Two-electron density-matrix bounds for PCl₂⁺ with P–Cl at 2.4 Å, (14e, 10o)

The model geometry is C2v, with these bond lengths in Å: each P–Cl 1.96. Angle: Cl1–P–Cl2 106°. From there P–Cl1 and P–Cl2 are set to 2.4 Å, the pieces moving rigidly. H is the Coulomb Hamiltonian of 14 electrons in the 10 natural orbitals of a ¹A₁ CASSCF/cc-pVDZ solution, with 17 inner orbitals (8 a₁, 1 a₂, 2 b₁, 6 b₂) kept full. This finite model is defined by its integrals in double precision, and its lower bounds say nothing about the continuum.

Orbitals (C2v labels; main atomic weights):
1 (a₁): nonbonding; Cl 3p 91%
2 (b₂): nonbonding; Cl 3p 96%
3 (a₁): on P; P 3s 80%, Cl 3p 13%
4 (a₂): nonbonding π; Cl 3p 100%
5 (b₁): π(P–Cl); Cl 3p 75%, P 3p 25%
6 (b₂): σ(P–Cl); Cl 3p 69%, P 3p 29%
7 (a₁): σ(P–Cl); Cl 3p 56%, P 3p 39%
8 (b₁): π*(P–Cl); P 3p 74%, Cl 3p 25%
9 (a₁): σ*(P–Cl); P 3p 55%, Cl 3p 38%
10 (b₂): σ*(P–Cl); P 3p 62%, Cl 3p 34%

The determinant Φ with occupations |2222222000⟩ lies at −1259.3189 hartree. E is H's lowest singlet eigenvalue, in millihartree (mEh) from there, and −E will be called the correlation energy. How closely does each positivity condition bound E, and what does it forbid?

Energy bounds are rounded outwards (lower ones down, upper ones up). The gaps and percentages that follow come from the printed numbers, and are rounded down where marked ≥.

⟨H⟩ is linear in the one- and two-electron density matrices (the moments), so its minimum under conditions that every state obeys is a lower bound, here certified in interval arithmetic. The minimizing moments are called the optimum. With annihilators a, occupations n = a†a and their total N, ⟨B†B⟩ ≥ 0 for any linear combination B of monomials aa (D), a†a† (Q) or a†a (G). For aaa (T1) or a†aa (T2), the three-electron terms cancel in ⟨B†B + BB†⟩ ≥ 0. The moments are spin-invariant, and obey the sum rules ⟨X(N − 14)⟩ = ⟨XS_z⟩ = 0 for X = 1 or a†a. So the 14 electrons form 28 singlet and 63 triplet pairs, and the 6 holes 6 and 9. The 737 distinct moments fill blocks of these sizes.
operators | A₁ | A₂ | B₁ | B₂
D, Q, spin 0 | 20 | 10 | 11 | 14
D, Q, spin 1 | 10 | 10 | 11 | 14
G, spin 0 | 30 | 20 | 22 | 28
G, spin 1 | 30 | 20 | 22 | 28
T1, spin 1/2 | 88 | 77 | 78 | 87
T1, spin 3/2 | 26 | 34 | 30 | 30
T2, spin 1/2 | 268 | 232 | 236 | 264
T2, spin 3/2 | 114 | 111 | 108 | 117

H couples Φ by V = 114 mEh to a function with occupations |2222211011⟩ that lies Δ = 683 above it, so those two alone reach about Δ/2 − √(V² + Δ²/4) = −19. Full CI (1,294 ¹A₁ functions) gives a state Ψ with the leading weights |2222222000⟩ 0.831, |2222211011⟩ 0.019, |2222121110⟩ 0.017, |2221212110⟩ 0.015, |2221221101⟩ 0.014, |2222112101⟩ 0.013 and occupations 1.992, 1.990, 1.978, 1.941, 1.927, 1.910, 1.896, 0.145, 0.120, 0.101. Ψ proves E ≤ −127.810 and is numerically exact, so a lower bound's gap to that is its own slack. Among cheaper upper bounds, CISD (74 functions) gives −105, CISDT (308 functions) gives −119.0 and CISDTQ (785 functions) gives −126.50.

In the ladder, Pauli caps each spin orbital at one electron. An eigenvalue is the least value of a condition's mean square over B with coefficients of norm 1, and the last column has those below −10⁻⁵ of the next two conditions, at each optimum.
conditions | E ≥ | gap | gap over −E | seconds | eigenvalues
D | −12778 | 12650.19 | 9898% | 0.7 | Q −6.0, G −42
D+Pauli | −10754 | 10626.19 | 8314% | 0.8 | Q −1.0, G −11
DQ | −582 | 454.19 | 355% | 0.8 | G −1.2, T1 −0.31
DG | −208.4 | 80.59 | 63% | 1.1 | Q −0.18, T1 −0.12
DQG | −142.54 | 14.73 | 12% | 1.5 | T1 −0.012, T2 −0.018
DQG+T1 | −140.56 | 12.75 | 10% | 3.0 | T2 −0.011
DQG+T2 | −129.690 | 1.880 | 1.5% | 21 | –
DQG+T1+T2 | −129.690 | 1.880 | 1.5% | 16 | –

D alone lets orbital 6 [σ(P–Cl)] hold 5.19 electrons, and Pauli closes 16% of the D gap.

The D+Pauli optimum violates Q, for example on orbital 4 [nonbonding π]. For B = a†₄↑a†₄↓, B†B = (1−n₄↑)(1−n₄↓) = 1 − n₄↑ − n₄↓ + n₄↑n₄↓ has the mean 0.008 in Ψ, but −0.968 in that optimum. In all, Q closes 96% of the D+Pauli gap. Imposing this inequality alone gains next to nothing.

The DQ optimum violates G, for example on orbitals 9, 10 [σ*(P–Cl)]. For B = a†₉↑a₁₀↑, B†B = (1−n₉↑)n₁₀↑ = n₁₀↑ − n₉↑n₁₀↑ has the mean 0.046 in Ψ, but −0.095 in that optimum. In all, G closes 97% of the DQ gap. Imposing this inequality alone gains next to nothing. All of G on these 2 orbitals gives E ≥ −580, or 0.5% of the gain from G.

The DG optimum violates Q, for example on orbitals 1, 2 [nonbonding]. For B = a†₁↑a†₂↓, B†B = (1−n₁↑)(1−n₂↓) = 1 − n₁↑ − n₂↓ + n₁↑n₂↓ has the rounded mean 0.000 in Ψ, but −0.043 in that optimum. In all, Q closes 82% of the DG gap. Imposing this inequality alone gives E ≥ −208.1, or 0.5% of the gain from Q. All of Q on these 2 orbitals gives E ≥ −204.6, or 5.8% of that gain.

The DQG optimum violates T1, for example on orbitals 3 [on P], 6, 7 [σ(P–Cl)] and 9, 10 [σ*(P–Cl)]. Take B₁ = a₇↓a₆↑a₃↑, B₂ = a₇↑a₆↓a₃↑, B₃ = a₁₀↓a₉↑a₃↑ and B₄ = a₁₀↑a₉↓a₃↑ (braces are anticommutators).
rounded mean of | Ψ | DQG
{B₁†, B₁} = n₃↑n₆↑n₇↓ + (1−n₃↑)(1−n₆↑)(1−n₇↓) = 1 − n₃↑ − n₆↑ − n₇↓ + n₃↑n₆↑ + n₃↑n₇↓ + n₆↑n₇↓ | 0.9076 | 0.8943
{B₂†, B₂} = n₃↑n₆↓n₇↑ + (1−n₃↑)(1−n₆↓)(1−n₇↑) | 0.9063 | 0.8928
{B₃†, B₃} = n₃↑n₉↑n₁₀↓ + (1−n₃↑)(1−n₉↑)(1−n₁₀↓) | 0.0199 | 0.0162
{B₄†, B₄} = n₃↑n₉↓n₁₀↑ + (1−n₃↑)(1−n₉↓)(1−n₁₀↑) | 0.0203 | 0.0157
{B₁†, B₂} = [n₃↑ + (1−n₃↑)]a†₆↑a†₇↓a₇↑a₆↓ = a†₆↑a†₇↓a₇↑a₆↓ | −0.0111 | −0.0131
{B₁†, B₃} = [n₃↑ + (1−n₃↑)]a†₆↑a†₇↓a₁₀↓a₉↑ = a†₆↑a†₇↓a₁₀↓a₉↑ | −0.0666 | −0.0759
{B₁†, B₄} = [n₃↑ + (1−n₃↑)]a†₆↑a†₇↓a₁₀↑a₉↓ = a†₆↑a†₇↓a₁₀↑a₉↓ | 0.0707 | 0.0727
{B₂†, B₃} = [n₃↑ + (1−n₃↑)]a†₆↓a†₇↑a₁₀↓a₉↑ = a†₆↓a†₇↑a₁₀↓a₉↑ | 0.0707 | 0.0727
{B₂†, B₄} = [n₃↑ + (1−n₃↑)]a†₆↓a†₇↑a₁₀↑a₉↓ = a†₆↓a†₇↑a₁₀↑a₉↓ | −0.0666 | −0.0759
{B₃†, B₄} = [n₃↑ + (1−n₃↑)]a†₉↑a†₁₀↓a₁₀↑a₉↓ = a†₉↑a†₁₀↓a₁₀↑a₉↓ | −0.0105 | −0.0065
For B = B₁ − B₂ + 6B₃ − 6B₄, the last column gives ⟨B†B + BB†⟩ = 0.8943 + 0.8928 + 36×0.0162 + 36×0.0157 + 2×0.0131 − 12×0.0759 − 12×0.0727 − 12×0.0727 − 12×0.0759 + 72×0.0065 = −0.1367, against 0.7441 in Ψ. In all, T1 closes 13% of the DQG gap. Imposing this 4×4 block alone gains next to nothing. All of T1 on these 5 orbitals gives E ≥ −142.25, or 15% of the gain from T1.

The DQG optimum violates T2, for example on orbitals 3 [on P], 7 [σ(P–Cl)] and 9 [σ*(P–Cl)]. Take B₁ = a†₇↓a₉↓a₃↑ and B₂ = a†₃↓a₉↓a₃↑.
rounded mean of | Ψ | DQG
{B₁†, B₁} = n₃↑(1−n₇↓)n₉↓ + (1−n₃↑)n₇↓(1−n₉↓) = n₇↓ − n₃↑n₇↓ + n₃↑n₉↓ − n₇↓n₉↓ | 0.0375 | 0.0364
{B₂†, B₂} = n₃↑(1−n₃↓)n₉↓ + (1−n₃↑)n₃↓(1−n₉↓) | 0.0033 | −0.0006
{B₁†, B₂} = −[n₃↑n₉↓ − (1−n₃↑)(1−n₉↓)]a†₃↓a₇↓ = (1 − n₃↑ − n₉↓)a†₃↓a₇↓ | 0.0071 | 0.0089
The last column's −0.0006 for B₂ is already impossible, and the cross term makes it worse. For B = B₁ − 3B₂, ⟨B†B + BB†⟩ = 0.0364 − 9×0.0006 − 6×0.0089 = −0.0224, against 0.0246 in Ψ. In all, T2 closes 87% of the DQG gap. Imposing this 2×2 block alone gives E ≥ −142.39, or 1.2% of the gain from T2. All of T2 on these 3 orbitals gives E ≥ −142.20, or 2.6% of that gain.

T2 closes 85% of the DQG+T1 gap. Its eigenvalue −0.011 at that optimum belongs to B = 0.32 a†₉↑a₁₀↑a₆↑ − 0.31 a†₃↓a₉↓a₃↑ + 0.24 n₉↑a₇↑ + 0.21 a†₉↓a₁₀↑a₆↓ − 0.19 n₁₀↑a₇↑ + …

The optima's moments, here and above, are uncertified. In this selection, n with no arrow counts both spins, and S is an orbital's spin.
rounded mean of | Ψ | DQG+T1+T2 | DQG+T1 | DQG | DQ
n₁ | 1.992 | 1.991 | 1.983 | 1.985 | 1.813
n₂ | 1.990 | 1.989 | 1.978 | 1.982 | 1.501
n₃ | 1.978 | 1.977 | 1.968 | 1.961 | 1.823
n₄ | 1.941 | 1.937 | 1.922 | 1.925 | 1.811
n₅ | 1.927 | 1.922 | 1.908 | 1.906 | 1.631
n₆ | 1.910 | 1.906 | 1.901 | 1.900 | 1.817
n₇ | 1.896 | 1.890 | 1.876 | 1.875 | 1.686
n₈ | 0.145 | 0.156 | 0.204 | 0.209 | 0.969
n₉ | 0.120 | 0.125 | 0.140 | 0.137 | 0.493
n₁₀ | 0.101 | 0.107 | 0.119 | 0.121 | 0.457
a†₈↑a†₈↓a₅↓a₅↑ | −0.103 | −0.107 | −0.127 | −0.133 | −0.091
a†₉↑a†₉↓a₇↓a₇↑ | −0.100 | −0.104 | −0.111 | −0.115 | −0.269
a†₁₀↑a†₁₀↓a₆↓a₆↑ | −0.079 | −0.083 | −0.101 | −0.110 | −0.172
S₄·S₈ | −0.029 | −0.031 | −0.038 | −0.035 | 0.000
S₅·S₈ | −0.026 | −0.026 | −0.021 | −0.018 | −0.069

So −129.690 ≤ E ≤ −127.810. CISD provably holds at least 105/142.54 ≥ 73.6% of the correlation energy by DQG, and 105/129.690 ≥ 80.9% by DQG+T1+T2.